Building a superpotential for a spiked oscillator, one function at a time

In the continuum in three dimensions, H = −∇² + V(r) (ħ = 1, mass ½), with V(r) = r² + 0.1/r^(3/2). Bound the lowest level E with ℓ = 0 and with ℓ = 1 by factorizing H. Errors are relative to the kinetic energy.

Bounds are rounded outwards (lower ones down, upper ones up). Errors come from the printed numbers, unless stated otherwise.

For ℓ = 0 and any φ(r), let A = d/dr − 1/r + φ. On reduced radial functions H = A†A + L, where L = V + φ′ + 2φ/r − φ², so E ≥ inf L (Barta), as A†A ≥ 0. If the solution of Au = 0 has a finite norm and energy, it gives the upper bound ⟨L⟩. Maximizing inf L is a convex problem. Of 33 candidate terms, each step adds the one that does best and can be rounded and proved in interval arithmetic, with near ties going to the shorter formula. A few of the others, picked by rank, are compared with it, using unrounded and uncertified optima. The tables give each step's bounds, L at a few radii, and the time to round and prove the lower bound. Errors are measured from the middle of the node count's interval.

1. Alone, r leaves an error of 4.3%. Using r/√(25 + r²) instead would make it 1.9 times as large, and using r/(25 + r²) instead would make it 2.8 times as large. With φ = 0.98r, L = 0.1/r^(3/2) + 2.94 + 0.0396r² ≥ 3.073, tightest at r ≈ 1.2. Here u = r exp(−0.49r²).
2. Adding 1/(0.5 + r) removes 91% of the error. That gain would be 87% as large with r/(0.04 + r²), 43% with r/√(0.04 + r²) and 5.6% with 1/r^(3/4). With φ = r − 0.072/(0.5 + r), L = 0.1/r^(3/2) + 3 − 0.144/(r(0.5 + r)) + 0.144r/(0.5 + r) + 0.066816/(0.5 + r)² ≥ 3.1294, tightest at r ≈ 0.83. Here u = r (0.5 + r)^(0.072) exp(−0.5r²).
3. Adding 1/(0.2 + r) removes 67% of the error. That gain would be 80% as large with e^(−5r), 60% with r e^(−5r) and 11% with 1/r^(3/4). With φ = 0.9996r − 0.043/(0.5 + r) − 0.0249/(0.2 + r), L = 0.1/r^(3/2) + 2.9988 + 0.00079984r² − 0.0498/(r(0.2 + r)) + 0.04978008r/(0.2 + r) − 0.086/(r(0.5 + r)) + 0.0859656r/(0.5 + r) + 0.02427999/(0.2 + r)² − 0.0021414/((0.5 + r)(0.2 + r)) + 0.041151/(0.5 + r)² ≥ 3.1332, tightest at r ≈ 1.4.
4. Adding r/(0.04 + r²) removes 64% of the error. That gain would be 79% as large with r e^(−5r). With φ = 0.9997r − 0.032/(0.5 + r) − 0.046/(0.2 + r) + 0.00978r/(0.04 + r²), φ′ = 0.9997 + 0.128/(1 + 2r)² + 1.15/(1 + 5r)² − 0.2445(1 + 5r)(5r − 1)/(1 + 25r²)² and L ≥ 3.13438, tightest at r ≈ 0.47 and 1.4.

A validated node count gives 3.13505326 < E < 3.13505327, with a kinetic energy near 1.45.
step | lower | error | upper | error | L(0.2) | L(0.65) | L(1.1) | L(1.7) | L(3) | time
1 | 3.073 | 4.3% | 3.1369 | 0.13% | 4.060 | 3.148 | 3.075 | 3.100 | 3.316 | 5 ms
2 | 3.1294 | 0.39% | 3.135111 | 0.0040% | 3.267 | 3.1301 | 3.1300 | 3.1317 | 3.1344 | 20 ms
3 | 3.1332 | 0.13% | 3.135067 | 0.00095% | 3.1576 | 3.1340 | 3.1334 | 3.1335 | 3.1378 | 70 ms
4 | 3.13438 | 0.046% | 3.1350559 | 0.00018% | 3.14324 | 3.13469 | 3.13454 | 3.13449 | 3.13745 | 0.1 s

Refitting without one term multiplies the final unrounded error by 1800 (r), 9.3 (1/(0.5 + r)), 4.4 (1/(0.2 + r)) and 2.7 (r/(0.04 + r²)). At step 4 the dual optimum (uncertified), the lowest-energy distribution that these terms can't rule out, puts probabilities 0.0036, 0.2780 and 0.7184 at r ≈ 0.1063, 0.4975 and 1.436. Its ⟨r⟩ ≈ 1.17 and ⟨V⟩ ≈ 1.68 compare with the true 1.15 and 1.68.

For ℓ = 1, L = V + φ′ + 4φ/r − φ².

1. Alone, r leaves an error of 0.80%. Using r/√(25 + r²) instead would make it 5.8 times as large, and using r/(25 + r²) instead would make it 11 times as large. With φ = 0.99r, L = 0.1/r^(3/2) + 4.95 + 0.0199r² ≥ 5.049, tightest at r ≈ 1.5. Here u = r² exp(−0.495r²).
2. Adding 1/(0.5 + r) removes 99% of the error. That gain would be 95% as large with r/(0.25 + r²). With φ = 0.99997r − 0.0347/(0.5 + r), L = 0.1/r^(3/2) + 4.99985 + 0.0000599991r² − 0.1388/(r(0.5 + r)) + 0.069397918r/(0.5 + r) + 0.03349591/(0.5 + r)² ≥ 5.06852, tightest at r ≈ 1.0. Here u = r² (0.5 + r)^(0.0347) exp(−0.499985r²).
3. Adding r e^(−4r²) removes 46% of the error. That gain would be 60% as large with r/(1 + r²). With φ = 0.999986r − 0.03485/(0.5 + r) − 0.003r e^(−4r²), L = 0.1/r^(3/2) + 4.99993 + 0.000027999804r² − 0.1394/(r(0.5 + r)) + 0.0696990242r/(0.5 + r) + 0.0336354775/(0.5 + r)² − 0.015e^(−4r²) + 0.029999916r²e^(−4r²) − 0.0002091r e^(−4r²)/(0.5 + r) − 0.000009r²e^(−8r²) ≥ 5.06863, tightest at r ≈ 1.3 and 2.7.

A validated node count gives 5.06876066 < E < 5.06876068, with a kinetic energy near 2.47.
step | lower | error | upper | error | L(0.5) | L(1) | L(1.5) | L(2) | L(3) | time
1 | 5.049 | 0.80% | 5.06888 | 0.0048% | 5.238 | 5.070 | 5.049 | 5.065 | 5.148 | 5 ms
2 | 5.06852 | 0.0097% | 5.06876090 | 9.3×10⁻⁶% | 5.07330 | 5.06853 | 5.06857 | 5.06856 | 5.06863 | 40 ms
3 | 5.06863 | 0.0053% | 5.06876080 | 5.3×10⁻⁶% | 5.06967 | 5.06871 | 5.06865 | 5.06866 | 5.06864 | 70 ms

At step 3 the dual optimum (uncertified), the lowest-energy distribution that these terms can't rule out, puts probabilities 0.054, 0.788 and 0.158 at r ≈ 0.628, 1.29 and 2.75. Its ⟨r⟩ ≈ 1.48 and ⟨V⟩ ≈ 2.60 compare with the true 1.51 and 2.59.

These factorizations alone put the excitation energy between 1.93357 and 1.93439.